Bounds on the spin states of ions of spin 1/2 and 1 joined by two ligands at 80°

The cluster has seven orbitals and 11 electrons, with model parameters in eV:
- ion A: orbital d₁ at ε = −1; U = 4
- ligands L and M: orbitals x and y at ε = −6; U = 4, J = 1.2
- ion B: orbitals d₁ and d₂ at ε = −3.4; U = 4, J = 0.8
Each atom has Σ εᵢnᵢ + U Σ nᵢ↑nᵢ↓, plus Kanamori's (U − 5J/2)nᵢnⱼ − 2J Sᵢ·Sⱼ + J(c†ᵢ↑c†ᵢ↓cⱼ↓cⱼ↑ + h.c.) for each pair of its orbitals. The hopping −t Σσ (c†ᵢσ cⱼσ + h.c.) has t = 0.77 for A(d₁)–L(x) and A(d₁)–M(x); t = −0.77 for B(d₁)–L(x) and B(d₁)–M(x); t = 0.92 for A(d₁)–L(y), B(d₁)–L(y), A(d₁)–M(y) and B(d₁)–M(y).

E(S) is this finite model's lowest energy with total spin S, measured from −30.2 eV, the rounded minimum without hopping. Which spin is lowest, and how much of the Hilbert space does a proof need?

Bounds are rounded outwards (lower ones down, upper ones up, after a tiny safety margin that can shift even round values). Differences and percentages come from the printed numbers.

Write n(s) for an atom with n electrons and spin s. The atomic multiplets used below are
- A: 0(0) at 0; 1(1/2) at −1; 2(0) at 2
- L and M: 2(1) at −11.6; 2(0) at −9.2 and −6.8; 3(1/2) at −12; 4(0) at −12
- B: 1(1/2) at −3.4; 2(1) at −5.2; 2(0) at −3.6; 3(1/2) at −2.2

Sort the states of spin S into classes by the multiplet on each atom, merging classes that differ by a symmetry of the bond pattern. If a state's parts have lengths xₖ, then ⟨H⟩ ≥ Σ fₖxₖ² − 2Σ τₖₗxₖxₗ, where fₖ is class k's atomic energy and τₖₗ, for l < k, is the norm of the hopping between two classes. So this comparison matrix's lowest eigenvalue bounds E(S) from below. H also conserves the parity of the electron count in each of {A(d₁), L(x), L(y), M(x), M(y), B(d₁)} and B(d₂), so each parity sector can have its own matrix, and E(S) is at least the least of their bounds. Numerically a lowest state lies in (even, odd) for S = 1/2 and 3/2. There the matrix has 11 classes for S = 1/2 and five classes for S = 3/2.

class | A L M B | f | τ to earlier rows, S = 1/2 | τ to earlier rows, S = 3/2 | x² at the bound, S = 1/2 | true weight
1 | 1(1/2) 4(0) 4(0) 2(1) | 0 | – | – | 0.390 | 0.694
2 | 1(1/2) 4(0) 4(0) 2(0) | 1.6 | – | no such state | 0.084 | <10⁻⁵
3 | 1(1/2) 4(0) 3(1/2) 3(1/2) | 3 | 1.70 to 1, 1.70 to 2 | 1.70 to 1 | 0.255 | 0.141
4 | 2(0) 4(0) 3(1/2) 2(1) | 3 | 1.70 to 1 | 1.70 to 1 | 0.123 | 0.139
5 | 0(0) 4(0) 4(0) 3(1/2) | 4 | 2.40 to 3 | no such state | 0.037 | 0.001
6 | 2(0) 4(0) 3(1/2) 2(0) | 4.6 | 1.70 to 2 | no such state | 0.028 | 0.0002
7 | 2(0) 4(0) 4(0) 1(1/2) | 4.8 | 2.08 to 4, 1.20 to 6 | no such state | 0.017 | 0.0009
8 | 2(0) 3(1/2) 3(1/2) 3(1/2) | 6 | 1.70 to 3, 1.47 to 4, 1.47 to 6 | 1.70 to 3, 1.70 to 4 | 0.038 | 0.015
9 | 2(0) 4(0) 2(1) 3(1/2) | 6.4 | 1.20 to 3, 0.600 to 4, 1.04 to 6 | 1.20 to 3, 1.20 to 4 | 0.013 | 0.003
10 | 2(0) 4(0) 2(0) 3(1/2) | 8.8 | 1.20 to 3, 1.04 to 4, 0.600 to 6 | no such state | 0.009 | 0.006
11 | 2(0) 4(0) 2(0) 3(1/2) | 11.2 | 1.20 to 3, 1.04 to 4, 0.600 to 6 | no such state | 0.006 | 0.0003

With their entries unrounded, the matrices' lowest eigenvalues are at least −2.3243 and −1.6346. Next, keep all states below a cut in f. Alone they give an upper bound. Keeping their coupling to the rest, whose own block is replaced by floors from its comparison matrix, gives a lower bound. For S = 1/2 the cuts keep 1, 3, 36, 82 and 108 of 112 states. The last row is a verified diagonalization, and the others took 0.2 s in all.

method | E(1/2) | E(3/2)
classes by charge alone | ≥ −2.8449 | ≥ −1.7439
classes by multiplet | ≥ −2.9135 | ≥ −1.7439
classes by multiplet and parity | ≥ −2.3243 | ≥ −1.6346
cut at 1 eV | [−2.325, 0.001] | [−1.635, 0.001]
cut at 3 eV | [−2.325, 0.001] | [−1.635, 0.001]
cut at 6 eV | [−1.521, −1.336] | [−1.519, −1.329]
cut at 10 eV | [−1.5201, −1.5170] | [−1.5185, −1.5184]
cut at 16 eV | [−1.5201, −1.5200] | [−1.5185, −1.5184]
all states | [−1.52006, −1.52005] | [−1.51846, −1.51845]

For S = 1/2 the multiplet bound in the sector shown misses the last row's upper end by 0.80425 eV, or 53% of |E(1/2)|, which measures the gain from hopping. Making the true state's couplings between classes all negative changes nothing, so the slack comes from its parts not attaining the norms and floors. Finer classes needn't help: for S = 1/2, splitting the charge classes by multiplet lowers the bound. The ground state is a doublet, and the quartet is 1.59 to 1.61 meV higher. Given its upper bound, the rows down to the cut at 6 eV already exclude the other spin shown.

With every hopping scaled, the bound by multiplet and parity and a numerical eigenvector give these brackets.

factor | E(1/2) | E(3/2) | width/|E(1/2)|
0.25 | [−0.1243, −0.1174] | [−0.1187, −0.1175] | 5.9%
0.5 | [−0.543, −0.444] | [−0.460, −0.444] | 22%
1.5 | [−4.976, −3.003] | [−3.173, −2.884] | 66%
2 | [−8.181, −5.297] | [−4.870, −4.382] | 54%